How much charge puts NBe¹⁰⁺'s 2pπ level at −12.5?

An electron in ℝ³ has H = −½Δ − λ(7/r_A + 4/r_B) in atomic units, with A and B fixed 0.4 apart. 2pπ is the lowest level with axial angular momentum 1. We enclose the coupling λ at which its energy is −12.5.

Bounds are rounded outwards (lower ones down, upper ones up), and the denominator ⟨P·WP⟩ is rounded down. Gaps come from the printed bounds.

Put ξ = (r_A+r_B)/0.4, η = (r_B−r_A)/0.4 and ψ = (x+iy)e^(−ξ)P(ξ,η), with AB along z. Times 2r_Ar_B, the equation becomes LP = λWP, with W = 4.4ξ + 1.2η ≥ 3.2 and
LP = −(ξ²−1)(P_ξξ − 2P_ξ) − 4ξ(P_ξ − P) − (1−η²)(P_ηη − P) + 4ηP_η.
L is symmetric for the weight [(ξ²−1)(1−η²)]e^(−2ξ), under which ξ and η are independent, with ⟨ξ⟩ = 13/6, ⟨ξ²⟩ = 16/3, ⟨ξ³⟩ = 15, ⟨ξ⁴⟩ = 289/6, ⟨η²⟩ = 1/5, ⟨η⁴⟩ = 3/35, ⟨η⁶⟩ = 1/21 and ⟨η⁸⟩ = 1/33.

λ is the lowest eigenvalue of this problem, and Temple's bound needs a floor ρ under the second. The values of 1/λ are the eigenvalues of the attraction relative to −½Δ + 12.5. For one charge Z they are (1/5)Z times 1/2 (once), 1/3, 1/4, …, from hydrogen's levels at m = 1. By Weyl's inequality, the sum's second is at most A's second plus B's first. So 1/λ₂ ≤ (7/5)(1/3) + (4/5)(1/2), and ρ = 15/13 will do. Adding the two top ones already gives λ ≥ 10/11.

L acts as
L(1) = 1 + 4ξ − η²,
L(η) = 5η + 4ξη − η³,
L(η²) = −2 + 11η² + 4ξη² − η⁴,
L(ξ) = −2 − 3ξ + 6ξ² − ξη²,
so P = 18 + ξ + 6η + 3η² has LP = 10 + 69ξ + 30η + 6ξ² + 24ξη + 15η² + 11ξη² − 6η³ − 3η⁴ and WP = 79.2ξ + 21.6η + 4.4ξ² + 27.6ξη + 7.2η² + 13.2ξη² + 3.6η³.
Then ⟨P·LP⟩/⟨P·WP⟩ ≈ 4299.286/4371.457, the mean, is between 0.98349 and 0.9835, so λ ≤ 0.9835. The residual f = LP − 0.98WP is
10 − 8.616ξ + 8.832η + 1.688ξ² − 3.048ξη + 7.944η² − 1.936ξη² − 9.528η³ − 3η⁴.
Averaged over η, f² is about 135.54 − 210.88ξ + 121.34ξ² − 30.395ξ³ + 2.8493ξ⁴, and its exact coefficients give ⟨f²⟩ ≤ 7.12. The variance is at most ⟨f²/W⟩/⟨P·WP⟩, and W ≥ 3.2 puts that under 7.12/(3.2×4371.457) ≤ 0.000509. Temple's bound, mean − variance/(ρ − mean), is λ ≥ 0.98349 − 0.000509/(15/13 − 0.9835) ≥ 0.9805.

Goerisch's device recovers what W ≥ 3.2 wastes: for any polynomial w, ⟨f²/W⟩ ≤ 2⟨fw⟩ − ⟨Ww²⟩ + ⟨(f−Ww)²⟩/3.2. From 2.23 at w = 0, the best w of degrees (0,1) in ξ and η gives 1.77 (λ ≥ 0.98111), (1,2) gives 1.45 (λ ≥ 0.98154), (1,4) gives 1.25 (λ ≥ 0.98181), (2,6) gives 0.805 (λ ≥ 0.98240) and (4,8) gives 0.680 (λ ≥ 0.98257).

At w = 0, dropping any term but the 18 from 18 + ξ + 6η + 3η² leaves [0.928, 0.992] without 6η, [0.966, 0.985] without 3η² and [0.971, 0.985] without ξ.

Lehmann's method maximizes Temple's bound over all P of given degrees in ξ and η, still with ρ = 15/13. The small w has the same degrees as P, and the large w, which the gap refers to, one more in ξ and two more in η. Each row raises whichever degree turns out to help more.
degrees | λ ≥ (small w) | λ ≥ (large w) | λ ≤ | gap/λ | time
(0,0) | 0.912 | 0.959 | 0.994 | 3.6% | 1 ms
(0,1) | 0.958 | 0.973 | 0.986 | 1.3% | 2 ms
(0,2) | 0.9728 | 0.9789 | 0.9845 | 0.57% | 3 ms
(1,2) | 0.98191 | 0.98268 | 0.98340 | 0.073% | 7 ms
(2,2) | 0.98275 | 0.98309 | 0.98335 | 0.026% | 10 ms
(2,3) | 0.983147 | 0.983237 | 0.983335 | 0.010% | 20 ms
(3,3) | 0.983280 | 0.983305 | 0.983330 | 0.0025% | 40 ms
(4,3) | 0.9833069 | 0.9833189 | 0.9833287 | 0.0010% | 70 ms
(4,4) | 0.9833201 | 0.9833238 | 0.9833285 | 0.00048% | 0.1 s

By scaling, charges 7 and 4 at the distance 0.4λ have the energy (−12.5)/λ². By the virial theorem, distance times energy falls as they part, so NBe¹⁰⁺ at 0.4 has 2pπ below (−12.5)/0.983329 ≤ −12.71.